Proving the ground-state spin of an eight-site piece of the triangular lattice as the repulsion varies

The sites, with one orbital each, lie on a triangular grid:

 1
   2   3
 4   5   6   7
           8

The 11 nearest-neighbour bonds are 1–2–3, 4–5–6–7–8, 2–4, 2–5, 3–5, 3–6 and 6–8. The Hamiltonian is H = −t Σ hᵢⱼ + U Σ nᵢ↑nᵢ↓, where hᵢⱼ = Σσ (c†ᵢσ cⱼσ + h.c.) hops along a bond. Here t = 1, so energies are in units of t.

E(S) is the finite model's lowest energy with 10 electrons and total spin S. Which spin is lowest at each point of 3 ≤ U ≤ 12?

Lower bounds are rounded down, intervals where the spin is proved are rounded inwards, and those that contain a crossing outwards. Percentages come from the printed intervals.

The one-electron levels are −3.150, −1.855, −0.435, −0.125, 1 (twice), 1.589 and 1.976, so 10 free electrons leave an open shell, with two in the two orbitals at 1. Values on a grid prove nothing in between, but each E is a minimum of functions linear in U, and so is concave. It therefore lies above the chord through any two lower bounds, between their points, and below the straight line ⟨H(U)⟩ of any one trial state, whose slope is that state's number of doubly occupied sites. The lower bounds below come from verified Cholesky factorizations (the numbers of multiplets are 1176 for S = 0 and 1512 for S = 1; 9.5 s in all), and the lines from the lowest state at each point, rounded upwards.

U | E(0) ≥ | line above E(0) | E(1) ≥ | line above E(1) | other spins ≥
3 | −0.8672 | −8.2234 + 2.4522U | −0.9194 | −8.335 + 2.4719U | −0.1245
4 | 1.5162 | −7.7737 + 2.3226U | 1.4850 | −7.8889 + 2.3436U | 2.1066
4.48 | 2.6194 | −7.575 + 2.2756U | 2.5980 | −7.6851 + 2.2954U | 3.1536
5 | 3.7914 | −7.3767 + 2.2337U | 3.7799 | −7.479 + 2.2518U | 4.2738
5.5 | 4.8997 | −7.2034 + 2.2006U | 4.8969 | −7.2971 + 2.2172U | 5.3397
6 | 5.9930 | −7.0467 + 2.1734U | 5.9980 | −7.1317 + 2.1883U | 6.3963
7 | 8.1443 | −6.7787 + 2.1319U | 8.1630 | −6.8469 + 2.1443U | 8.4877
8 | 10.2608 | −6.5616 + 2.1029U | 10.2908 | −6.6143 + 2.1132U | 10.5575
9.5 | 13.3915 | −6.3087 + 2.0738U | 13.4349 | −6.3353 + 2.0811U | 13.6347
12 | 18.5376 | −6.0171 + 2.0463U | 18.5895 | −5.95 + 2.045U | 18.7192

The lines above E(0) from U = 9.5 and 12 meet at U ≈ 10.60364, at a height of 15.6811. The nearest rival chord, under E(1), is at 15.7104 there and clears both ends too, so S = 0 on that whole interval. Between U = 5.5 and 6, the chord under E(0) minus the line −7.2971 + 2.2172U above E(1) goes from 0.0022 to −0.0131, which gives S = 1 from 5.5 up to 5.57. Between U = 6 and 5.5, the chord under E(1) minus the line −7.0467 + 2.1734U above E(0) goes from 0.0043 to −0.0101, which gives S = 0 from 6 down to 5.86. The points were chosen one at a time, each near the middle of a stretch that was still open, skipping any where the two lowest E(S) nearly tie numerically at both ends. Using every interval's chords and the lines from its two ends, they decide this much:

point added | proved | share of the range left open
3 and 12 | S = 1 on (3, 3.16); S = 0 on (11.58, 12) | 94%
8 | S = 1 on (3, 3.21); S = 0 on (7.8, 9.03) and (10.21, 12) | 64%
6 | S = 1 on (3, 3.28); S = 0 on (5.97, 6.15), (7.33, 9.03) and (10.21, 12) | 56%
4 | S = 1 on (3, 4.29); S = 0 on (5.95, 6.15), (7.33, 9.03) and (10.21, 12) | 45%
5 | S = 1 on (3, 4.44) and (4.52, 5.22); S = 0 on (5.91, 6.15), (7.33, 9.03) and (10.21, 12) | 35%
7 | S = 1 on (3, 4.44) and (4.52, 5.22); S = 0 on (5.91, 9.03) and (10.21, 12) | 22%
9.5 | S = 1 on (3, 4.44) and (4.52, 5.22); S = 0 on (5.91, 12) | 8.6%
5.5 | S = 1 on (3, 4.44) and (4.52, 5.57); S = 0 on (5.86, 12) | 4.1%
4.48 | S = 1 on (3, 5.57); S = 0 on (5.86, 12) | 3.2%

The triplet and the singlet cross somewhere in 5.57 ≤ U ≤ 5.86. At U = 5.5 their lines' slopes are 2.2172 and 2.2006, so raising U favours the singlet.